Two-mode Rabi model with a Kerr term: which of two sectors lies lower

A doublet (σz = ±1, σ₊ = σ₋† = |↑⟩⟨↓|) couples to untruncated oscillators a and b. In units of a's quantum,
H = a†a + 0.75b†b + 1.5σz + 0.05a†²a² + 0.2(ab + a†b†)(σ₊ + σ₋).
E₁ is the lowest energy among the states that H connects to |0,0,↑⟩ (no quanta in a, none in b), and E₂ the same for |0,1,↑⟩. Enclose E₂ − E₁.

Bounds are rounded outwards (lower ones down, upper ones up), and pivots are rounded down. Gaps come from the printed numbers.

First sector. abσ₋ annihilates |0,0,↑⟩, and a†b†σ₋ and a†b†σ₊ alternately generate |0,0,↑⟩, |1,1,↓⟩, |2,2,↑⟩, |3,3,↓⟩, |4,4,↑⟩, …. In this chain d(n) = ⟨n|H|n⟩ and β(n) = ⟨n−1|H|n⟩², counting sites from 0.
|2j,2j,↑⟩: d(2j) = 2j + 0.75(2j) + 1.5 + 0.05(2j)(2j−1) = 0.2j² + 3.4j + 1.5, β(2j) = 0.04(2j)².
|2j+1,2j+1,↓⟩: d(2j+1) = (2j+1) + 0.75(2j+1) − 1.5 + 0.05(2j+1)(2j) = 0.2j² + 3.6j + 0.25, β(2j+1) = 0.04(2j+1)².
Thus d = 1.5, 0.25, 5.1, 4.05, 9.1, 8.25, 13.5, 12.85, … and β = 0, 0.04, 0.16, 0.36, 0.64, 1, 1.44, 1.96, ….

Second sector. abσ₋ annihilates |0,1,↑⟩, and a†b†σ₋ and a†b†σ₊ alternately generate |0,1,↑⟩, |1,2,↓⟩, |2,3,↑⟩, |3,4,↓⟩, |4,5,↑⟩, ….
|2j,2j+1,↑⟩: d(2j) = 2j + 0.75(2j+1) + 1.5 + 0.05(2j)(2j−1) = 0.2j² + 3.4j + 2.25, β(2j) = 0.04(2j+1)(2j).
|2j+1,2j+2,↓⟩: d(2j+1) = (2j+1) + 0.75(2j+2) − 1.5 + 0.05(2j+1)(2j) = 0.2j² + 3.6j + 1, β(2j+1) = 0.04(2j+2)(2j+1).
Thus d = 2.25, 1, 5.85, 4.8, 9.85, 9, 14.25, 13.6, … and β = 0, 0.08, 0.24, 0.48, 0.8, 1.2, 1.68, 2.24, ….

In the first sector, ψ = (8, −50, 4, −1) has Σψ² = 2581 and Σdψ² = 96 + 625 + 81.6 + 4.05 = 806.65, and the links subtract 2(400√0.04 + 200√0.16 + 4√0.36) ≥ 324.8, so ⟨H⟩ ≤ (806.65 − 324.8)/2581 ≤ 0.187. For any weight q > 0, a link can lower the energy by at most qψ(n)² + (β/q)ψ(n−1)², by a completed square. So H ≥ diag R, with R(n) = d(n) − q(n) − β(n+1)/q(n+1) and q(0) = 0. In the second sector, q(2j) = 0.8(2j+1) and q(2j+1) = 0.8(2j+2) give, for n ≥ 1,
R(2j) = 0.2j² + 3.4j + 2.25 − 0.8(2j+1) − 0.05(2j+1) = 0.2j² + 1.7j + 1.4,
R(2j+1) = 0.2j² + 3.6j + 1 − 0.8(2j+2) − 0.05(2j+2) = 0.2j² + 1.9j − 0.7.
Beyond site 3, R(n) ≥ R(5) = 3.9 ≥ x = 0.891, so there the pivots of H − x, eliminated inwards by p(n) = d(n) − x − β(n+1)/p(n+1), are at least q(n). From q(4) = 4, rounding down:
p(3): 3.909 − 0.8/4 → 3.709
p(2): 4.959 − 0.48/3.709 → 4.829
p(1): 0.109 − 0.24/4.829 → 0.059
p(0): 1.359 − 0.08/0.059 → 0.003
All are positive, so E₂ ≥ 0.891 > 0.187 ≥ E₁.

Conversely, for E₂, ψ = (2, −10, 1) has Σψ² = 105 and Σdψ² = 9 + 100 + 5.85 = 114.85, and the links subtract 2(20√0.08 + 10√0.24) ≥ 21.11, so ⟨H⟩ ≤ (114.85 − 21.11)/105 ≤ 0.893. For E₁, q(2j) = 2(2j) and q(2j+1) = 1.25(2j+1) give
R(2j) = 0.2j² + 3.4j + 1.5 − 2(2j) − 0.032(2j+1) = 0.2j² − 0.664j + 1.468,
R(2j+1) = 0.2j² + 3.6j + 0.25 − 1.25(2j+1) − 0.02(2j+2) = 0.2j² + 1.06j − 1.04.
Beyond site 3, R(n) ≥ R(4) = 0.94 ≥ x = 0.185, and from q(4) = 8:
p(3): 3.865 − 0.64/8 → 3.785
p(2): 4.915 − 0.36/3.785 → 4.819
p(1): 0.065 − 0.16/4.819 → 0.031
p(0): 1.315 − 0.04/0.031 → 0.024
Hence 0.704 ≤ E₂ − E₁ ≤ 0.893 − 0.185 = 0.708.

With more digits, and the two gaps' sum relative to the splitting of about 0.705:
last site kept | E₁ | E₂ | both gaps/splitting | decided | time
1 | [0.179, 0.219] | [0.843, 0.939] | 0.19 | yes | 10 ms
2 | [0.18633, 0.18697] | [0.8912, 0.8927] | 0.0030 | yes | 7 ms
3 | [0.186345, 0.186359] | [0.891416, 0.891482] | 1.1e-4 | yes | 6 ms
So 0.705057 ≤ E₂ − E₁ ≤ 0.705137 from the last row, against 0.75 without the coupling. The last row's upper states have ⟨a†a⟩ ≈ 0.985, ⟨b†b⟩ ≈ 0.985 and ⟨σz⟩ ≈ −0.942, against ⟨a†a⟩ ≈ 0.969, ⟨b†b⟩ ≈ 1.97 and ⟨σz⟩ ≈ −0.898 (uncertified).

With the couplings scaled by λ:
λ | E₂ − E₁
0.25 | [0.746, 0.747]
0.5 | [0.738, 0.739]
0.75 | [0.723, 0.724]
1 | [0.705, 0.706]
1.25 | [0.682, 0.683]
1.5 | [0.656, 0.657]
2 | [0.596, 0.597]